The vertical singlet–triplet gap of pyrazinamide, by partitioning

Pyrazinamide, C₅H₅N₃O, has the SMILES NC(=O)c1cnccn1, whose order numbers its heavy atoms. It is held planar, with these (y, z) in Å: N1 (−0.89, 2.41), C2 (0.32, 1.79), O3 (1.40, 2.37), C4 (0.24, 0.28), C5 (1.41, −0.47), N6 (1.39, −1.81), C7 (0.19, −2.38), C8 (−0.99, −1.63), N9 (−0.97, −0.29), H on N1 (−1.74, 1.86), H on N1 (−0.92, 3.42). The other hydrogens lie on the outer bisectors, with C–H = 1.09 Å. Ĥ is the Coulomb Hamiltonian of 8 of its 10 valence π electrons (56 electrons in all are frozen) in 8 orbitals: π₂² π₃² π₄² π₅² of Hartree–Fock (RHF) in 6-31G, and the 4 virtual π combinations closest to the STO-3G space. Its rounded integrals define a finite-basis problem, not the continuum one. Energies are in mEh, with totals counted from E(RHF) = −430.272 Eh. The Fock levels are π₂ −567, π₃ −455, π₄ −413 (63% on N1), π₅ −383 (25% on C8), π₆ 125 (26% on N9), π₇ 160 (37% on C5), π₈ 282 (40% on C2) and π₉ 411 (22% on C4). Percentages are uncertified weights of orbitals on atoms and, below, of vectors in excitations i → a of the RHF determinant (only the largest are listed). The active orbitals are then relaxed to minimize the mean energy of the two states below (CASSCF), and keep their names.

Bound G = E(triplet) − E(singlet) between the lowest states of each spin in these orbitals (labels in Cs), from growing sets of perturbatively selected configurations. Bounds are rounded outwards. Widths are taken from the printed bounds; other table entries, intermediate steps and diagnostics use unrounded values.

As an exception, the bounds on G come from the printed bounds on the two energies. The Ritz bound U is rounded up.

Each set starts from the heaviest configuration in its spin's lowest state, as found by an untimed diagonalization. The kept configurations give a Ritz bound U, with residual r. Replacing Ĥ's block among the others by anything smaller gives a lower bound, as a small Schur complement. Two choices are a flat floor q, and a scaled diagonal U + κ(D − U), with D each configuration's mean energy. The best q and κ are found from that whole block, and proved by Cholesky factorizations. For small r, the scaled bound is usually about U − e₂/κ, where e₂ = Σr²/(D − U) is the second-order correction.

The singlet (1764 ¹A′ states) starts from RHF's occupations. Its largest second-order terms are 12.2 (π₃ π₅ → π₆ π₇), 8.13 (π₃² → π₆²) and 7.52 (π₅² → π₇²). With a residual norm of 255.24 and q = 131, the flat bound is 66.46 − √(64.54² + 255.24²) ≈ −196.9.
kept | ms | U | ‖r‖ | q | flat bound | e₂ | κ | scaled bound | state that limits κ
1 | 2600 | 2.0 | 255 | 131 | −196.9 | 77.2 | 0.26 | −163.5 | 34% π₅ → π₆
6 | 2000 | −25.3 | 219 | 131 | −181.8 | 46.2 | 0.30 | −138.5 | 33% π₅ → π₆
28 | 2000 | −51.7 | 168 | 145 | −159.6 | 24.0 | 0.36 | −113.9 | 31% π₅ → π₆
107 | 3100 | −74.1 | 93.1 | 252 | −107.2 | 5.54 | 0.54 | −85.6 | 12% π₄ → π₆
313 | 2100 | −79.0 | 51.7 | 324 | −87.4 | 1.47 | 0.57 | −81.9 | 9.9% π₂ π₄ π₅ → π₆ π₇ π₈
795 | 3000 | −80.46 | 21.9 | 367 | −81.75 | 0.221 | 0.66 | −80.82 | 14% π₂ π₃ π₄ → π₆ π₈ π₉
With 313 kept, the scaled bound is 1.2 under the uncertified −80.708, and the flat one 6.7. Plain U − e₂ is no bound: with 1 kept it gives −75.2, above that −80.708.

The triplet (2352 ³A′ states) starts from π₅ → π₇. Left outside is a state that is 56% π₅ → π₆, too low for a useful κ. With a residual norm of 243.61 and q = 97, the flat bound is 145.15 − √(48.15² + 243.61²) ≈ −103.2.
kept | ms | U | ‖r‖ | q | flat bound | e₂ | κ | scaled bound | state that limits κ
1 | 1900 | 193.4 | 244 | 97 | −103.2 | – | – | – | 56% π₅ → π₆
7 | 5800 | 157.7 | 244 | 176 | −81.0 | 74.8 | 0.07 | −61.2 | 69% π₄ → π₆
38 | 3600 | 124.4 | 197 | 251 | −26.7 | 37.7 | 0.26 | 15.7 | 24% π₂ → π₆
131 | 4400 | 98.6 | 142 | 307 | 9.0 | 16.9 | 0.40 | 54.8 | 20% π₄ π₅ → π₆ π₇
400 | 4600 | 84.2 | 87.7 | 382 | 51.3 | 5.09 | 0.55 | 73.9 | 43% π₂ → π₇
1060 | 8800 | 79.1 | 37.5 | 423 | 73.7 | 0.761 | 0.66 | 77.7 | 5.0% π₂ → π₇
With 400 kept, the scaled bound is 4.3 under the uncertified 78.182, and the flat one 27. Plain U − e₂ is no bound: with 7 kept it gives 82.9, above that 78.182. Ignoring the signs outside the kept 400, as Gershgorin's discs do, would cut κ from 0.55 to −1.17.

Row by row, with the better lower bound, G lies in [−105.2, 356.9], [−35.9, 296.2], [67.4, 238.3], [128.9, 184.2], [152.9, 166.1] and [158.16, 159.92]. The last is [4.303, 4.352] eV, with a width of 1.1% of the uncertified |G| = 158.9 mEh. In this space the singlet is lower, as row 3 is the first to show.